A moment hierarchy for spins 1 on a polyhedron of 13 triangles and 1 nonagon

All 12 sites have spin s = 1. H = Σ J Sᵢ·Sⱼ over 24 bonds:
J = 1 on the path 1–2–…–12, 1–9, 1–11, 2–11, 3–11, 3–12, 4–12, 5–12, 6–10, 6–12, 7–10, 8–10, 9–11, 10–12
It has 531,441 states and 6 site symmetries. Enclose its ground-state energy E₀.

Bounds are rounded outwards (lower ones down, upper ones up). Gaps and percentages come from the printed bounds.

Luttinger–Tisza. As a matrix, J + diag(μ) ⪰ 0 for μ = 1.88 on {1,2,4,5,7,8}, 2.53 on {3,6,9} and 2.35 on {10,11,12}. Then H + ½Σ μSᵢ² is a sum of squares, and E₀ ≥ −½Σ μ s(s+1) = −½(6×1.88×2 + 3×2.53×2 + 3×2.35×2) ≥ −25.920. With s² instead, unentangled states have ⟨H⟩ ≥ −12.960.

Or split H into solvable pieces and their symmetry images, and add up the minima. S(A) sums the spins on the sites A:
  (1/3) S₁·S(2,9) ≥ −(1/3)×1×(2 + 1) = −1; likewise S₂·S(1,3), S₄·S(3,5), S₅·S(4,6), S₇·S(6,8) and S₈·S(7,9)
  (1/6) S(1,2,11)² ≥ 0; likewise S(4,5,12)² and S(7,8,10)²
  (1/3) S(1,9,11)² ≥ 0; likewise S(2,3,11)², S(3,4,12)², S(5,6,12)², S(6,7,10)² and S(8,9,10)²
  (1/6) S(3,11,12)² ≥ 0; likewise S(6,10,12)² and S(9,10,11)²
  (1/3) S(10,11,12)² ≥ 0
Pairs in several pieces get their full J: 3×1/3 = 1 on 1–2; 2/3 + 1/3 = 1 on 1–9, 1–11, 3–11, 10–11 (and pairs equivalent by symmetry). Subtract the squares' s(s+1) terms, 10×2 = 20. So E₀ ≥ −6×1 − 20 = −26. Luttinger–Tisza's optimum would make (1/3) S₁·S(2,9) ≈ −1.14, below its minimum.

From above, couple spins of sizes a and b to c (a ⊗ b → c), step by step. In a coupled state Sᵢ acts as gᵢS(A) (projection theorem), with g = 1 at first. Joining A to B adds the energy K times the product S(A)·S(B), where K = Σ J gᵢgⱼ over the bonds between them:
  Align S(2,9) to 2: g = 1/2.
  Align S(3,5) to 2: g = 1/2.
  Align S(6,8) to 2: g = 1/2.
  S₁ with S(2,9), 1 ⊗ 2 → 1: product (2 − 2 − 6)/2 = −3, K = 2×1×(1/2) = 1, energy −3; g scales by (2 − 3)/2 = −1/2 and 3/2.
  S(3,5) with S₄, 2 ⊗ 1 → 1: product (2 − 6 − 2)/2 = −3, K = 2×1×(1/2) = 1, energy −3; g scales by (6 − 3)/2 = 3/2 and −1/2.
  S(3,4,5) with S₁₀, 1 ⊗ 1 → 2: product (6 − 2 − 2)/2 = 1, K = 0, energy 0; g scales by 1/2 and 1/2.
  S(6,8) with S₇, 2 ⊗ 1 → 1: product (2 − 6 − 2)/2 = −3, K = 2×1×(1/2) = 1, energy −3; g scales by (6 − 3)/2 = 3/2 and −1/2.
  S(1,2,9) with S₁₂, 1 ⊗ 1 → 2: product (6 − 2 − 2)/2 = 1, K = 0, energy 0; g scales by 1/2 and 1/2.
  S(1,2,9,12) with S(3,4,5,10), 2 ⊗ 2 → 2: product (6 − 6 − 6)/2 = −3, K = 1×(3/8)×(3/8) + 3×1×(3/8)×(1/2) + 1×(−1/4)×(1/2) + 1×(1/2)×(1/2) = 53/64, energy −159/64; g scales by 1/2 and 1/2.
  S(1…5,9,10,12) with S₁₁, 2 ⊗ 1 → 1: product (2 − 6 − 2)/2 = −3, K = 1×(−1/8) + 3×1×(3/16) + 2×1×(1/4) = 0.9375, energy −2.8125; g scales by (6 − 3)/2 = 3/2 and −1/2.
  S(1…5,9,10,11,12) with S(6,7,8), 1 ⊗ 1 → 0: product (0 − 2 − 2)/2 = −2, K = 2×1×(9/32)×(3/4) + 3×1×(3/8)×(3/4) + 1×(−1/2)×(3/8) = 69/64, energy −69/32.
So E₀ ≤ −3×3 − 159/64 − 2.8125 − 69/32 = −1053/64, with S = 0.

Matrix-product states of spin 0 keeping 10, 30, 100 and 141 multiplets (2 s) certify E₀ ≤ −17.762, −17.970, −17.980 and −17.980. From below, minimize ⟨H⟩ over moments that obey ⟨O†O⟩ ≥ 0 for O in a growing span of operators, and two commutator conditions that any ground state meets. Quadratics are Sᵢ·Sⱼ, Sᵢ×Sⱼ and the symmetric traceless tensors SᵢᵃSⱼᵇ (also with i = j). Gaps are relative to the best trial energy, −17.980:
  the identity and the 12 spins, which is Luttinger–Tisza with the best μ (14 moments, <0.1 s): E₀ ≥ −25.915, gap 44%
  + quadratics on the 24 bonds (179 moments, 0.1 s): E₀ ≥ −18.925, gap 5.3%
  + quadratics on 51 pairs within distance 2 (381 moments, 0.3 s): E₀ ≥ −18.550, gap 3.2%
  + quadratics on all 66 pairs (408 moments, 0.5 s): E₀ ≥ −18.507, gap 2.9%
  + ⟨[H, Sᵢ·Sⱼ×Sₖ]⟩ = 0 (408 moments, 0.4 s): E₀ ≥ −18.482, gap 2.8%
  + ⟨[O†, [H, O]]⟩ ≥ 0 (408 moments, 2 s): E₀ ≥ −18.371, gap 2.2%
  + Sᵢ(Sⱼ·Sₖ) and Sᵢ·Sⱼ×Sₖ on connected sites (2772 moments, 12 s): E₀ ≥ −18.109, gap 0.72%
So −1.5091 ≤ E₀/12 ≤ −1.4983. Entanglement gains at least −12.96 + 17.98 = 5.02, and the enclosure's width, 0.129, is 2.6% of that.

The quadratics gain 7.408 in reaching −18.507. That bound falls to −19.148 (9% of the gain lost) without Sᵢ·Sⱼ, falls to −22.078 (48% of the gain lost) without Sᵢ×Sⱼ and falls to −18.518 (under 1% of the gain lost) without the tensors.

Uncertified mean ⟨Sᵢ·Sⱼ⟩ in the last relaxation (trial state in brackets), for 39 of the 66 pairs:
  distance 1: −1.441 (−1.448) on 3 pairs like 1–2, −1.081 (−1.058) on 6 pairs like 1–9, −0.242 (−0.231) on 6 pairs like 1–11, −0.627 (−0.640) on 6 pairs like 3–11, −0.695 (−0.689) on 3 pairs like 10–11
  distance 2: 0.805 (0.810) on 6 pairs like 1–3, 0.262 (0.225) on 3 pairs like 1–8
  distance 3: −0.423 (−0.417) on 6 pairs like 1–4
The pieces' gap of 45% arises as the trial state's unrounded correlations give (1/3) S₁·S(2,9) ≈ −0.84 against −1, (1/6) S(1,2,11)² ≈ 0.36 against 0, (1/3) S(1,9,11)² ≈ 0.71 against 0, (1/6) S(3,11,12)² ≈ 0.34 against 0 and (1/3) S(10,11,12)² ≈ 0.62 against 0.

With ⟨H⟩ at most the trial energy, quadratics and commutators certify that in any ground state ⟨Sᵢ·Sⱼ⟩, averaged over the 6 pairs like 1–11, is in [−0.57, −0.028], out of [−2, 1]. Likewise S(S+1) ≤ 2, so the total spin is at most 1.